Local-energy lower bounds in the triplet M = 0⁺ sector of charges −1, −1, +5/4 with masses 1, 1, 3 in a plane

Particles 1, 2 and 3 have charges −1, −1, +5/4 and masses 1, 1, 3, and move in a continuous plane, with 1/r potentials. The first two are identical, with spin ½. With ħ = 1,
H = p₁²/2 + p₂²/2 + p₃²/6 − 1.25/r₁ − 1.25/r₂ + 1/r₁₂,
where r₁ and r₂ are measured from particle 3 and p₃ = −p₁ − p₂.
The triplet M = 0⁺ sector has angular momentum 0, even parity under reflection and antisymmetry in the positions of 1 and 2. Its continuum starts at E∞ = −2.34375, the 1s energy of the pair (1, 3), whose reduced mass is 0.75. Bound the bottom E₁ of its spectrum from below without knowing any higher level, with gaps relative to the binding energy B = E∞ − E₁.

Bounds and the final range are rounded outwards (lower ends down, upper ends up). Gaps come from the printed numbers.

Barta's inequality. Exchange symmetry forces a node on r₁ = r₂. Take φ = N exp(−S) with N = (r₂² − r₁²), which needn't be normalizable. Writing ψ = φf gives ⟨H⟩ = ∫ |φ|² Σᵢ|∇ᵢf|²/(2mᵢ) + ⟨Hφ/φ⟩, so E₁ is at least the infimum of the local energy Hφ/φ = V + Σᵢ(ΔᵢS − |∇ᵢS|² + 2∇ᵢS·∇ᵢN/N)/(2mᵢ), as the kinetic energy annihilates N. The poles of the potential V cancel if S's slope in each distance is exactly that pair's reduced mass times its attraction, divided by ½ (in a plane) plus the order of N's zero where that pair meets, here 0.75 × 1.25/0.5 and −0.5 × 1/1.5. That gives S₀ = 1.875r₁ + 1.875r₂ − (1/3)r₁₂ and, with θᵢ the angle at particle i,
Hφ/φ = −691/144 + 0.625 cos θ₁ + 0.625 cos θ₂ − 1.171875 cos θ₃ + (5 + 1.25 cos θ₃)/(r₁ + r₂),
whose last term is positive and vanishes far out. The rest is least on a straight line, since a stationary triangle would need all three cosines' coefficients to share a strict sign. With particle 1, 2 or 3 in the middle it is −3439/576, −3439/576 or −1369/576, so E₁ ≥ −3439/576. Dropping the repulsion and p₃² gives −125/36, which is better. From above, 142 Hylleraas terms give E₁ ≤ −2.36367, which sets the scale B ≈ 0.01992.

Cubic corrections. Take S = S₀ + P/(ℓ² + r₁² + r₂²) with ℓ = 3, where the cubic P leaves those slopes unchanged wherever two particles meet. Hφ/φ is concave in P, so the best P solves a convex problem. Its terms were dropped one at a time, always the one least missed on a sample of triangles. The table admits them in the reverse order, and gives the best bound so far:
term added | E₁ ≥ | gap/B
(r₁³ + r₂³) | −4.59 | 110
(r₁ + r₂)(r₁r₂ − r₁₂²) | −3.259 | 45
r₁₂³ | −2.96 | 30
[r₁r₂(r₁ + r₂ − r₁₂) + r₁₂(r₁² + r₂²)/2] | −2.96 | 30
r₁₂² | −2.959 | 30
(r₁² + r₂²) | −2.958 | 30
With all the terms, ℓ = 0.3 gives −3.4, ℓ = 0.6 gives −3.28, ℓ = 1 gives −3.172 and ℓ = 7 gives −2.982.

Certificates. Clearing denominators turns Hφ/φ − E into a polynomial of degree 12, and its Bernstein coefficients are checked to be nonnegative on boxes of size and shape that cover all triangles, however large. With P's coefficients rounded, which can cost a little,
P = −1.5(r₁³ + r₂³) proves E₁ ≥ −4.59;
P = −1.1(r₁³ + r₂³) − 0.19(r₁ + r₂)(r₁r₂ − r₁₂²) proves E₁ ≥ −3.262;
P = −1.4(r₁³ + r₂³) − 0.2r₁₂³ − 0.41(r₁ + r₂)(r₁r₂ − r₁₂²) proves E₁ ≥ −2.969. On a few triangles, the local energy of S₀ compares as follows with that for the last P, whose three parts use the unrounded slopes:
r₁, r₂, r₁₂ | Hφ/φ for S₀ | S's three slopes | V | terms linear in S | quadratic term | Hφ/φ
1, 2, 1 | −3.89 | 1.51, 0.844, −0.200 | −0.88 | 0.76 | −2.60 | −2.72
1, 2, 2 | −2.62 | 1.58, 0.885, −0.153 | −1.38 | 0.78 | −2.14 | −2.74
1, 5, 6 | −1.75 | 2.00, 0.338, −0.107 | −1.33 | 1.02 | −2.28 | −2.59
2, 3, 4 | −2.59 | 1.36, 0.669, −0.0242 | −0.79 | −0.42 | −1.42 | −2.63
2, 10, 10 | −3.81 | 1.96, 0.268, 0.00649 | −0.65 | 0.63 | −2.64 | −2.66
4, 5, 1 | −5.28 | 1.08, 0.664, −0.198 | 0.44 | −0.49 | −1.43 | −1.48

What holds the cubic bound down at ℓ = 3. The dual optimum (uncertified) is a distribution over the triangles where Hφ/φ is least, here with r₁ ≤ r₂. Each row merges nearby triangles and shows the heaviest:
weight | r₁, r₂, r₁₂
47% | infinitely large, as ≈ 0 : 1.00 : 1.00 (flat)
42% | 5.0, 16.7, 21.7 (flat)
11% | 0.29, 2.25, 1.96 (flat)
< 1% | all others

Higher degrees. Take S = S₀ + P/(ℓ² + r₁² + r₂²)ⁿ, with P of degree 2n + 1 and ℓ from a coarse scan:
n | coefficients | ℓ | E₁ ≥ | gap/B | seconds
1 | 6 | 3 | −2.958 | 30 | 0.5
2 | 23 | 5 | −2.3956 | 1.6 | 3
3 | 55 | 7 | −2.36911 | 0.27 | 10
4 | 106 | 7 | −2.36549 | 0.091 | 40
So −2.36549 ≤ E₁ ≤ −2.36367. The binding energy lies between 0.01992 and 0.02174.